Closed-walk bounds for the Γ-matrix Kitaev model on a five-coordinated trigonal net, K = (3, 3, 1)

Spins 3/2, each with five anticommuting Hermitian matrices Γ that square to 1, sit on an infinite five-coordinated trigonal net. Its 3D cell has six sites (A1 to A6), and A4(1,0,1) is A4 shifted by (1,0,1) cells. Each cell's 15 bonds form three symmetry classes:
class 1, K₁ = 3: A1–A4(1,0,1), A2–A6(1,1,−1), A3–A5(0,1,1) (making dimers)
class 2, K₂ = 3: A1–A1(0,0,1), A2–A2(0,0,1), A3–A3(0,0,1), A4–A4(0,0,1), A5–A5(0,0,1), A6–A6(0,0,1) (making chains)
class 3, K₃ = 1: A1–A2, A1–A5, A2–A3, A3–A4, A4–A6, A5–A6 (making hexagons)
A site uses a different Γ for each of its bonds in H = Σ K ΓᵢΓⱼ. Bound the ground-state energy per site, e, without assuming a flux sector.

Bounds are rounded outwards (lower ones down, upper ones up), and any percentage after “over” down. Gaps come from the printed bounds.

Kitaev's mapping turns H into free Majorana fermions with conserved bond signs uᵢⱼ = −uⱼᵢ = ±1. For the best signs, e = −⟨|ε|⟩/2, averaged over the eigenvalues ε of Mᵢⱼ = iKuᵢⱼ. Row sums show |ε| ≤ 11. The moments μₙ = ⟨εⁿ⟩ count closed walks, and odd loops cancel against their reverses. Let w₁, w₂, w₃, w₄, w₅, w₆, w₇ be the mean product of iu around these loops, from −1 (π flux) to 1:
w₁: A1–A1(0,0,1)–A4(1,0,2)–A4(1,0,1), three squares a cell
w₂: A1–A2–A2(0,0,1)–A1(0,0,1), six squares a cell
w₃: A2–A2(0,0,1)–A2(0,0,2)–A6(1,1,1)–A6(1,1,0)–A6(1,1,−1), three hexagons a cell
w₄: A1–A5–A3(0,−1,−1)–A3(0,−1,0)–A5(0,0,1)–A1(0,0,1), twelve hexagons a cell
w₅: A1–A2–A2(0,0,1)–A2(0,0,2)–A1(0,0,2)–A1(0,0,1), six hexagons a cell
w₆: A1–A2–A2(0,0,1)–A1(0,0,1)–A5(0,0,1)–A5, six hexagons a cell
w₇: A1–A2–A3–A4–A6–A5, one hexagon a cell
With ΣK² = 29 at A1,
  μ₂ = 29
  μ₄ = 1437 + 324w₁ + 72w₂
  μ₆ = 83693 + 38880w₁ + 10368w₂ + 4374w₃ + 1944w₄ + 972w₅ + 108w₆ + 2w₇
  μ₈ = 5316937 + 3670272w₁ + 1117440w₂ + 752328w₃ + 375840w₄ + 177552w₅ + 23184w₆ + 448w₇ + 303480v
where −1 ≤ v ≤ 1 averages the 201 further loops a cell that 8 steps can trace.

Cauchy–Schwarz gives e ≥ −√μ₂/2 ≥ −2.6926. An even polynomial that touches t = |ε| from above at 4 and 7 uses more:
  116816 + 13605t² − 158t⁴ + t⁶ − 74536t = (t − 4)²(t − 7)²(149 + 22t + t²) ≥ 0.
Averaging gives 74536⟨|ε|⟩ ≤ 368008 − 12312w₁ − 1008w₂ + 4374w₃ + 1944w₄ + 972w₅ + 108w₆ + 2w₇, which is at most 388728, at w₁ = −1, w₂ = −1, w₃ = 1, w₄ = 1, w₅ = 1, w₆ = 1 and w₇ = 1. So e ≥ −48591/18634 > −2.6077.

For a trial sector, take u = 1 along each bond as listed, but −1 on A1–A4(1,0,1), A2–A2(0,0,1), A5–A5(0,0,1), A3–A4, A2(0,0,1)–A2(0,0,2), A5(0,0,1)–A5(0,0,2) and A4(0,0,1)–A6(0,0,1), repeated by (1,0,0), (0,1,1) and (0,0,2). Then w₁ = −1, w₂ = −1, w₃ = 1, w₄ = 1, w₅ = 1, w₆ = 1 and w₇ = 1, and this sector has μ₄ = 1041 and μ₆ = 41845. Hölder's inequality gives e ≤ −√(μ₂³/μ₄)/2 ≤ −2.4201, and polynomials under |ε| of degree 8 and 32 give −2.5565 and −2.5949. An uncertified band sum is −2.5951.

Any even polynomial above |ε| on [0, 11] bounds e from below once every loop is given its worst flux. A linear program picks one of each degree, and Sturm's theorem checks it. The last two columns describe the uncertified optimum, and like the gap they use the loop relations.
degree | loop types | e ≥ | with loop relations | relative gap to −2.5949 | touches at t | w₁, w₂, w₃, w₄
2 | 0 | −2.6926 | −2.6926 | 3.8% | 5.4 | –
4 | 2 | −2.6569 | −2.6569 | 2.4% | 5.2, 11.0 | −1, −1
6 | 7 | −2.6063 | −2.6063 | 0.44% | 3.9, 6.6 | −1, −1, 1, 1
8 | 29 | −2.6063 | −2.6037 | 0.34% | 3.7, 6.5, 11.0 | −1, −1, 1, 1
10 | 182 | −2.6063 | −2.5978 | 0.11% | 3.2, 5.7, 7.2 | −1.00, −1.00, 1, 1
The 4928 loop relations at degree 10 are among the linear inequalities that follow when two loops' signs fix that of a third.

The best lower bound is the table's entry for degree 10 with loop relations, from a separate polynomial that isn't printed. So −2.5978 ≤ e ≤ −2.5949. At degree 10 with the loop relations, w₁ ≥ −0.96 would force e ≥ −2.5941, so over 98% of those squares have π flux; and w₂ ≥ −0.85 would force e ≥ −2.5947, so over 92% of those squares have π flux; and w₃ ≤ 0.95 would force e ≥ −2.5940, so over 97% of those hexagons have zero flux. Only w₁, w₂ and w₃ were tested in this way.